Stretching zero-point energy of fluoroacetonitrile

Consider the 5 bonds of fluoroacetonitrile (SMILES N#CCF), leaving out all other motion: 1 is C–F (1.369 Å, a = 2.03 Å⁻¹); 2 is C–C (1.471 Å, a = 1.86 Å⁻¹); 3 is C–N (1.157 Å, a = 2.15 Å⁻¹); 4 and 5 are C–H (1.104 Å, a = 1.95 Å⁻¹). With Δrᵢ a bond's extension and aᵢ its Morse parameter, let xᵢ = aᵢΔrᵢ ∈ ℝ, pᵢ = −i∂/∂xᵢ and yᵢ = 1 − exp(−xᵢ). Wilson's kinetic matrix and B3LYP/def2-SVP force constants, rounded and without couplings under 0.4%, give symmetric matrices g and f. In cm⁻¹, H = p·gp + y·fy, with

p·gp = 9.446p₁² + 9.72p₂² + 12.06p₃² + 68.95(p₄² + p₅²) − 3.826p₁p₂ − 3.732(p₁p₄ + p₁p₅) − 11.24p₂p₃ − 3.308(p₂p₄ + p₂p₅) − 3.401p₄p₅,
y·fy = 37450y₁² + 37090y₂² + 109800y₃² + 34490(y₄² + y₅²) + 8027y₁y₂ + 2847(y₁y₄ + y₁y₅) + 1766(y₂y₄ + y₂y₅) + 603y₄y₅.

Bound its lowest eigenvalue E. All claims are about this model, not about experiment.

Bounds, including any figure marked "at least", are rounded outwards (lower ones down, upper ones up); within lower bounds, ε and d·η/2 are rounded up, and the bonds' energies down. The percentages below come from the printed numbers.

Uncoupled, each bond would be a Morse oscillator with energy √(gᵢᵢfᵢᵢ) − gᵢᵢ/4, in all 592.410 + 597.999 + 1147.719 + 2·1524.867 = 5387.862. Since |2gᵢⱼpᵢpⱼ| ≤ ε(gᵢᵢpᵢ² + gⱼⱼpⱼ²) for ε = |gᵢⱼ|/√(gᵢᵢgⱼⱼ), and likewise for f, paying for the cross terms leaves the shares (0.652, 0.152, 0.48, 0.837, 0.837) of the gᵢᵢ and (0.812, 0.842, 1, 0.926, 0.926) of the fᵢᵢ. So E ≥ 431.22 + 214.43 + 795.8 + 2·1343.2 = 4127.85, and with one quantum in bond 2 the next level is at least 4554.5.

Completing a square with any vector field F(x) gives p·gp ≥ div F − F·g⁻¹F. Take F = N(y − η) for a matrix N with diagonal d, so that div F = Σdᵢ(1 − yᵢ), and put η = f⁻¹d/2. What remains is a quadratic form, and

E ≥ tr N − d·η/2 whenever f − Nᵀg⁻¹N ⪰ 0.

For N = diag(483.4, 290.2, 807.4, 1458.6, 1458.6) that matrix has the pivots 10800, 24300, 19300, 2040, 11.0, and E ≥ 4498.2 − 33.17. The choice N = √(gf) makes the matrix vanish. Its trace is half the sum of the harmonic frequencies 934.8, 1192.1, 2401.4, 3053.5, 3108.3, which before their rounding is at least 5345.05. It has d = (582.98, 550.25, 1130.67, 1540.58, 1540.58) and η = (0.00551, 0.00579, 0.00515, 0.0218, 0.0218), whose unrounded values give d·η/2 ≤ 39.65.

From above, take the product of exp(−bᵢ(1 − mᵢ)xᵢ + bᵢyᵢ), with b = (62.97, 61.77, 95.42, 22.37, 22.37) and means ⟨y⟩ = m = (0.00559, 0.00645, 0.00524, 0.0218, 0.0218). Its energy is 2675.17 (kinetic) + 2674.51 (variances) + 40.28 (m·fm). Ritz's method multiplies it by polynomials in y. Each distance below is to the best opposite bound, 5305.40 or 5305.65, relative to the anharmonic correction 39.65.

method | bound | distance | time
N diagonal | ≥ 4465.03 | 2120% | 30 ms
N on bonds that meet (19 entries) | ≥ 5290.0 | 39% | 40 ms
N full (25 entries) | ≥ 5305.40 | 0.63% | 10 ms
degree 0 (1 function) | ≤ 5390.0 | 213% | 30 ms
degree 2 (21 functions) | ≤ 5311.1 | 14% | 40 ms
degree 4 (126 functions) | ≤ 5306.04 | 1.6% | 40 ms
degree 6 (462 functions) | ≤ 5305.68 | 0.71% | 50 ms
degree 8 (1287 functions) | ≤ 5305.65 | 0.63% | 70 ms

Temple's inequality cannot start, since 4554.5 is 751 below the trial energy. So 5305.40 ≤ E ≤ 5305.65 for fluoroacetonitrile, and the uncoupled value is too high by at least 82.

Forcing some entries of N to zero, and maximizing its trace again, shows what the 5 kinds of pair with the largest |NᵢⱼNⱼᵢ| are worth; the loss is the fall in the lower bound. Couplings are relative to the geometric mean of the diagonal, and the correlation of the y's is the Ritz state's.

pairs | bonds | in g | in f | correlation | loss
(2,3) | C–C, C–N | −0.519 | 0 | −0.267 | 450
(1,2) | C–F, C–C | −0.200 | 0.108 | −0.164 | 53
(1,4) (1,5) | C–F, C–H | −0.073 | 0.040 | −0.050 | 47
(4,5) | C–H, C–H | −0.025 | 0.009 | −0.016 | 26
(2,4) (2,5) | C–C, C–H | −0.064 | 0.025 | −0.039 | 32

For other masses, recalculate the full N, and the Ritz value at degree 8 with b and m adapted to the new g. A deuteron on bond 4 makes g₄₄ = 37.17 and 4900.62 ≤ E ≤ 4900.87.

Gaps and ratios use the printed bounds unless stated. Intermediate decimals and uncertified values are each rounded from full precision. The final lower bound is that of the full N, kept to eight decimals.